Lower bounds from smaller clusters, for a negative biexciton with hole mass 3 and electron masses 3, 3 and 1 in a plane

Five point charges move in a continuous plane, with H = Σ pᵢ²/2mᵢ + Σᵢ<ⱼ qᵢqⱼ/rᵢⱼ and ħ = 1. Particles 1 to 5 have charges +1, +1, −1, −1, −1 and masses 3, 3, 3, 3, 1. E is the bottom of the spectrum, at zero total momentum, with identical particles symmetric in space. Labels such as 13 name groups of particles. Bound E by splitting H.

Bounds are rounded outwards (lower ones down, upper ones up). Gaps, and percentages of them, come from the printed numbers.

If H is split into pieces, E is at least the sum of their ground energies. An attraction −g/r with kinetic energy νk²/2, where the momentum k is conjugate to the separation, has the ground energy −2g²/ν. An isolated pair has ν = 1/mᵢ + 1/mⱼ:
attracting pairs | g | ν | energy alone
13, 14, 23, 24 | 1 | 2/3 | −3
15, 25 | 1 | 4/3 | −1.5

Drop the repulsions (12, 34, 35, 45) and divide each particle's kinetic energy equally among its attractions. Rounded down, the pairs get ν₁₃ = ν₁₄ = ν₂₃ = ν₂₄ = 5/18; ν₁₅ = ν₂₅ = 11/18, so E ≥ −2[4 × 1/(5/18) + 2 × 1/(11/18)] ≥ −35.346. Better, particle 1 gives 0.5 to 13 and 0.5 to 14; 2 gives 0.5 to 23 and 0.5 to 24; 3 gives 0.5 to 13 and 0.5 to 23; 4 gives 0.5 to 14 and 0.5 to 24; 5 gives 0.5 to 15 and 0.5 to 25. Then ν₁₃ = ν₁₄ = ν₂₃ = ν₂₄ = 1/3; ν₁₅ = ν₂₅ = 0.5, and E ≥ −2[4 × 1/(1/3) + 2 × 1/0.5] = −32.000.

At zero total momentum p₁ can be eliminated, and any combination Σcₙpₙ with cⱼ − cᵢ = 1 (and c₁ = 0) is conjugate to the separation of i and j. A semidefinite program picks
k₁₃ = 0.562p₂ + p₃ + 0.402p₄ + 0.408p₅, ν₁₃ = 0.466
k₁₄ = 0.562p₂ + 0.402p₃ + p₄ + 0.408p₅, ν₁₄ = 0.466
k₁₅ = 0.231p₂ + 0.168p₃ + 0.168p₄ + p₅, ν₁₅ = 0.726
k₂₃ = −0.562p₂ + 0.438p₃ − 0.16p₄ − 0.154p₅, ν₂₃ = 0.466
k₂₄ = −0.562p₂ − 0.16p₃ + 0.438p₄ − 0.154p₅, ν₂₄ = 0.466
k₂₅ = −0.231p₂ − 0.063p₃ − 0.063p₄ + 0.769p₅, ν₂₅ = 0.726
To three decimals, Σνk² is 0.666p₂² + 0.666p₃² + 0.666p₄² + 1.333p₅² + 0.666p₂·p₃ + 0.666p₂·p₄ + 0.666p₂·p₅ + 0.665p₃·p₄ + 0.667p₃·p₅ + 0.667p₄·p₅, and twice the kinetic energy is 0.667p₂² + 0.667p₃² + 0.667p₄² + 1.333p₅² + 0.667p₂·p₃ + 0.667p₂·p₄ + 0.667p₂·p₅ + 0.667p₃·p₄ + 0.667p₃·p₅ + 0.667p₄·p₅. Unrounded, the latter minus the former is positive semidefinite. So E ≥ −2[4 × 1/0.466 + 2 × 1/0.726] ≥ −22.678.

A triple can also keep part of a repulsion. Each takes a positive part of the kinetic form, which fixes its three ν (rounded here, with their shares of the isolated values; the rest of each is spent in triples that lack that pair). Its energy is at least inf (hφ)/φ for its Hamiltonian h and any φ > 0 (Barta). Here log φ is a polynomial of 255 terms in compactified distances, and Bernstein expansions verify the infimum. With optimized shares:
134 (and likewise 234): potential −0.36/r₁₃ − 0.36/r₁₄ + 0.5/r₃₄, with ν₁₃ = 0.2113 (32%), ν₁₄ = 0.2113 (32%), ν₃₄ = 0.0267 (4.0%). Its pair 13 alone would have −1.227, and the triple is above −1.2383.
135 (and likewise 145, 235, 245): potential −0.29/r₁₃ − 0.495/r₁₅ + 0.5/r₃₅, with ν₁₃ = 0.1622 (24%), ν₁₅ = 0.4500 (34%), ν₃₅ = 0.1554 (12%). Its pair 15 alone would have −1.089, and the triple is above −1.1060.
123 (and likewise 124): potential −0.35/r₁₃ − 0.35/r₂₃ + 0.5/r₁₂, with ν₁₃ = 0.2157 (32%), ν₂₃ = 0.2157 (32%), ν₁₂ = 0.0141 (2.1%). Its pair 13 alone would have −1.136, and the triple is above −1.1457.
125: potential −0.01/r₁₅ − 0.01/r₂₅, with ν₁₅ = 0.01997 (1.5%), ν₂₅ = 0.01997 (1.5%), ν₁₂ = 0.00056 (0.084%). Its pair 15 alone would have −0.0100, and the triple is above −0.0324.
So E ≥ −2 × 1.2383 − 4 × 1.1060 − 2 × 1.1457 − 0.0324 ≥ −9.225.

From above, 300 correlated Gaussians give E ≤ −6.607, in ball arithmetic. Relative to that energy:
pieces | E ≥ | gap | seconds
pairs, equal shares | −35.346 | 435% | –
pairs, tuned shares | −32.000 | 384% | –
pairs, mixed momenta | −22.678 | 243% | 0.02
triples | −9.225 | 40% | 110
Thus −9.225 ≤ E ≤ −6.607, from the row for triples. Triples close 84% of the gap that pairs leave.

The rest is uncertified. The triples' own trial energies add up to −9.112, so up to about 4.3% of their gap comes from bounding them, and the rest from the splitting. With the repulsions dropped, the best triples would give about −21.6. In the Gaussian state the repulsion is 2.55 (12), 2.53 (34) and 1.49 (35, 45), or 41% of the pairs' gap of 16.071. Each triple's mean in that state exceeds its bound. The last column is the loss, relative to |E|, of the best splitting without that triple and its copies.
triple | mean | excess, over all copies | loss without it
134 (×2) | −0.9006 | 0.6754 | 36%
135 (×4) | −0.7876 | 1.2736 | 49%
123 (×2) | −0.8214 | 0.6486 | 35%
125 | −0.0129 | 0.0195 | under 0.5%

The relaxations' optimal ⟨1/r⟩, beside the Gaussian state's:
pairs | coupling | pairs' optimum | triples' optimum | Gaussians
12 | +1 | dropped | 1.5 | 2.55
13, 14, 23, 24 | −1 | 8.58 | 4.4 | 4.50
15, 25 | −1 | 5.51 | 2.7 | 0.887
34 | +1 | dropped | 1.4 | 2.53
35, 45 | +1 | dropped | 0.89 | 0.746